Bounds on the lowest ²Σ⁺ and ⁴Π levels of BeLi⁴⁺ at R = 0.8 bohr

Three electrons move in the continuum around fixed nuclei: Be and Li are a distance R apart, where R = 0.8. In atomic units Ĥ = h₁ + h₂ + h₃ + 1/r₁₂ + 1/r₁₃ + 1/r₂₃, with h = −∇²/2 − 4/r_Be − 3/r_Li. Energies omit the nuclear repulsion, 12/0.8 = 15. The point group is C∞v, of whose rotations about the z axis only multiples of 45° are used to sort the states. In each of the sectors ²Σ⁺ (totally symmetric) and ⁴Π (transforming like x), the levels are E₀ ≤ E₁ ≤ …, with each multiplet counted once. Enclose E₀.

Bounds are rounded outwards (lower ones and ρ down, upper ones up). Percentage gaps come from the printed numbers.

The simplest bound unites the centres. With the hydrogen-like g_A = −∇²/2 − 7/r_A, h = (4/7)g_Be + (3/7)g_Li, so dropping the repulsion and filling each g's shells gives at least −55.125 for doublets (1s² 2s) and −36.75 for quartets (1s 2s 2p). The states of h below −1.17 are counted by the eigenvalues above 1 of its Birman–Schwinger kernel. Expanding that in 1300 Sturmians, with a bound on the rest, shows that eigenvalue number 31 is at most 0.957, so there are only 30: 10×σ + 6×π + 3×δ + φ. Gaussian orbitals |i⟩ approximate those, and 3×σ + 2×π more allow for correlation. Bounds on their residuals prove h ≥ Σ eᵢ|i⟩⟨i| − 1.17(1 − P), where P projects on all 37. These are the main ones used below, with their radius about the centre of charge, their mean inverse distance from each kind of centre (which shows where they sit) and their e:

orbital | √⟨r²⟩ | ⟨1/r_Be⟩ | ⟨1/r_Li⟩ | e
1σ | 0.506 | 3.65 | 1.64 | −12.089
2σ | 0.681 | 1.84 | 2.96 | −8.237
1π | 0.998 | 1.24 | 1.13 | −4.860
3σ | 1.38 | 1.12 | 0.83 | −4.072
4σ | 1.4 | 0.99 | 1.02 | −3.084
2π | 1.6 | 0.81 | 0.82 | −2.804
1δ | 1.8 | 0.68 | 0.67 | −2.525
3π | 2.2 | 0.62 | 0.59 | −2.337
4π | 2.7 | 0.45 | 0.45 | −1.560
1φ | 2.8 | 0.42 | 0.41 | −1.490

Without repulsion a configuration has its bare energy, the sum of its e. Bazley's projection restores part of the repulsion: by Cauchy–Schwarz, 1/r₁₂ is at least the operator that is (Q r₁₂ Q)⁻¹ on a set Q of orbital pairs and 0 elsewhere. One use of it is to split Ĥ into pairs, as half the sum of hᵢ + hⱼ + 2/rᵢⱼ. Each term is then above −18.056 (³Σ⁺) as a triplet and −20.393 (¹Σ⁺) as a singlet. That gives (3/4)(−18.056 − 20.393) ≥ −28.837 for doublets, which have on average 3/2 pairs of each kind, and (3/2)(−18.056) ≥ −27.084 for quartets, whose three pairs are all triplets. With the three projected repulsions kept together, a state with an electron outside P is only known to lie above the other two electrons' bound plus that electron's −1.17. That is a ceiling on the bounds, at −22.189 − 1.17 = −23.359 for doublets and −19.174 − 1.17 = −20.344 for quartets. With all pairs in Q, the sectors with the lowest bounds are:

sector | lowest configuration | bare | configurations | E₀ ≥
²Σ⁺ | (1σ)² 2σ | −12.089 − 12.089 − 8.237 = −32.415 | 1933 | −27.847
²Π | (1σ)² 1π | −12.089 − 12.089 − 4.860 = −29.038 | 2816 | −25.016
²Δ | (1σ)² 1δ | −12.089 − 12.089 − 2.525 = −26.703 | 2081 | −23.542
²Φ | (1σ)² 1φ | −12.089 − 12.089 − 1.490 = −25.668 | 1402 | ceiling
⁴Π | 1σ 2σ 1π | −12.089 − 8.237 − 4.860 = −25.186 | 1313 | −22.092
⁴Σ⁺ | 1σ 2σ 3σ | −12.089 − 8.237 − 4.072 = −24.398 | 797 | −21.709
⁴Δ | 1σ 2σ 1δ | −12.089 − 8.237 − 2.525 = −22.851 | 955 | −20.541
⁴Φ | 1σ 2σ 1φ | −12.089 − 8.237 − 1.490 = −21.816 | 634 | ceiling
⁴Σ⁻ | 1σ (1π)² | −12.089 − 4.860 − 4.860 = −21.809 | 667 | ceiling

The next bare energies in ²Σ⁺ are 1σ (2σ)² at −28.563, (1σ)² 3σ at −28.250 and (1σ)² 4σ at −27.262. The next bare energies in ⁴Π are 1σ 2σ 2π at −23.130, 1σ 2σ 3π at −22.663 and 1σ 2σ 4π at −21.886. With Q limited to pairs of the lowest orbitals (21 s in all), the ceiling and the first two levels' bounds are:

orbitals | ²Σ⁺ ceiling | E₀ ≥ | E₁ ≥ | ⁴Π ceiling | E₀ ≥ | E₁ ≥
2 | −23.589 | −28.320 | −26.492 | −20.448 | −24.139 | −22.083
4 | −23.578 | −28.309 | −26.481 | −20.448 | −22.336 | −22.083
5 | −23.541 | −28.256 | −25.456 | −20.433 | −22.313 | −22.068
7 | −23.531 | −28.196 | −24.906 | −20.415 | −22.291 | −22.050
13 | −23.526 | −28.187 | −24.895 | −20.413 | −22.241 | −20.804
17 | −23.513 | −28.155 | −24.859 | −20.405 | −22.229 | −20.796
30 | −23.507 | −28.146 | −24.844 | −20.403 | −22.214 | −20.734
33 | −23.486 | −28.059 | −24.818 | −20.375 | −22.164 | −20.691
37 | −23.359 | −27.847 | −24.643 | −20.344 | −22.092 | −20.658

For a normalized ψ of K symmetrized correlated Gaussians, λ = ⟨Ĥ⟩ is an upper bound and r = (Ĥ − λ)ψ is the residual. If λ < ρ ≤ E₁, then (Ĥ − E₀)(Ĥ − ρ) ≥ 0, which gives Temple's E₀ ≥ λ − ‖r‖²/(ρ − λ). Even with half its kinetic energy, h is certified to stay above −21. So with T the electrons' kinetic energy and any s > 0, Ĥ + c ≥ (T + s)/2 for c = 63 + s/2. Dividing the product by Ĥ + c discounts the residual's short wavelengths, and gives the weighted bound E₀ ≥ λ − μ(ρ + c)/(ρ − λ) for a certified μ ≥ 2⟨r|(T + s)⁻¹|r⟩. Both norms are rounded up far enough to cover the rounding of λ.

²Σ⁺ has ρ = −24.643, s = 20 and c = 73:

K | λ | ‖r‖² | μ | Temple's bound | weighted bound | seconds
4 | −27.010 | 120 | 0.648 | −77.8 | −40.249 | 0.3
8 | −27.322 | 95.2 | 0.375 | −62.9 | −34.091 | 0.6
16 | −27.501 | 69.7 | 0.159 | −51.9 | −30.192 | 1.4
32 | −27.566 | 37.1 | 0.0494 | −40.3 | −28.384 | 3.0
64 | −27.586 | 26.5 | 0.0132 | −36.60 | −27.803 | 9.4
128 | −27.5919 | 10.9 | 0.00276 | −31.29 | −27.6372 | 30
256 | −27.59301 | 5.39 | 0.000499 | −29.43 | −27.60119 | 120

In the last row ρ − λ = 2.95001, so the weighted bound subtracts 0.000499·48.357/2.95001 ≤ 0.00818.

⁴Π has ρ = −20.658, s = 20 and c = 73 (its Gaussians also reach ⁴Φ, which Bazley's bound puts above −20.344):

K | λ | ‖r‖² | μ | Temple's bound | weighted bound | seconds
4 | −21.587 | 82.3 | 0.444 | −110.2 | −46.603 | 0.4
8 | −21.847 | 72.4 | 0.252 | −82.8 | −32.941 | 1.0
16 | −21.967 | 45.6 | 0.0946 | −56.9 | −25.750 | 2.8
32 | −22.015 | 26.3 | 0.0282 | −41.4 | −23.103 | 6.8
64 | −22.027 | 14.9 | 0.00770 | −33.0 | −22.322 | 20
128 | −22.0310 | 6.78 | 0.00216 | −26.97 | −22.1134 | 59
256 | −22.0318 | 3.86 | 0.000549 | −24.85 | −22.0528 | 190

In the last row ρ − λ = 1.3738, so the weighted bound subtracts 0.000549·52.342/1.3738 ≤ 0.0210.

Here are the lower bounds together. In brackets is each one's gap to the best upper bound, relative to the ionization energy (the ion's ground energy, from a separate trial function, less this level's upper bound: −22.042 + 27.593 = 5.551 for ²Σ⁺) and the mean electron repulsion (2.979 for ⁴Π).

method | ²Σ⁺ | ⁴Π
united centres | −55.125 (496%) | −36.75 (494%)
bare | −32.415 (87%) | −25.186 (106%)
pairs | −28.837 (22%) | −27.084 (170%)
Bazley, 37 orbitals | −27.847 (4.6%) | −22.092 (2.0%)
Temple | −29.43 (33%) | −24.85 (95%)
weighted | −27.60119 (0.15%) | −22.0528 (0.70%)
E₀ ∈ | [−27.60119, −27.59301] | [−22.0528, −22.0318]

⁴Π − ²Σ⁺ is in [5.54021, 5.56939], and the first row whose bound on ⁴Π proves that order is "bare". Adding 15 for the centres puts ²Σ⁺ above −12.602, at least 5.495 above separated ground-state Be²⁺ + Li²⁺ (at most −(4 − 5/16)² − 9/2 ≤ −18.097, by a screened 1s² trial function). The lowest doublet is ²Σ⁺, as the same methods give ²Π ≥ −25.016, ²Δ ≥ −23.542 and at least −23.359 in every other sector. The lowest quartet is ⁴Π, as the same methods give ⁴Σ⁺ ≥ −21.709, ⁴Δ ≥ −20.541 and at least −20.344 in every other sector. The last trial functions have these means, which are not bounds (Σ runs over the electrons or their pairs, and equivalent centres are averaged):

state | kinetic energy | r₁₂ | Σ1/rᵢⱼ | Σ1/r_Be | Σ1/r_Li
²Σ⁺ | 19.935 | 0.865 | 4.571 | 8.478 | 6.063
⁴Π | 17.136 | 1.19 | 2.979 | 6.427 | 5.479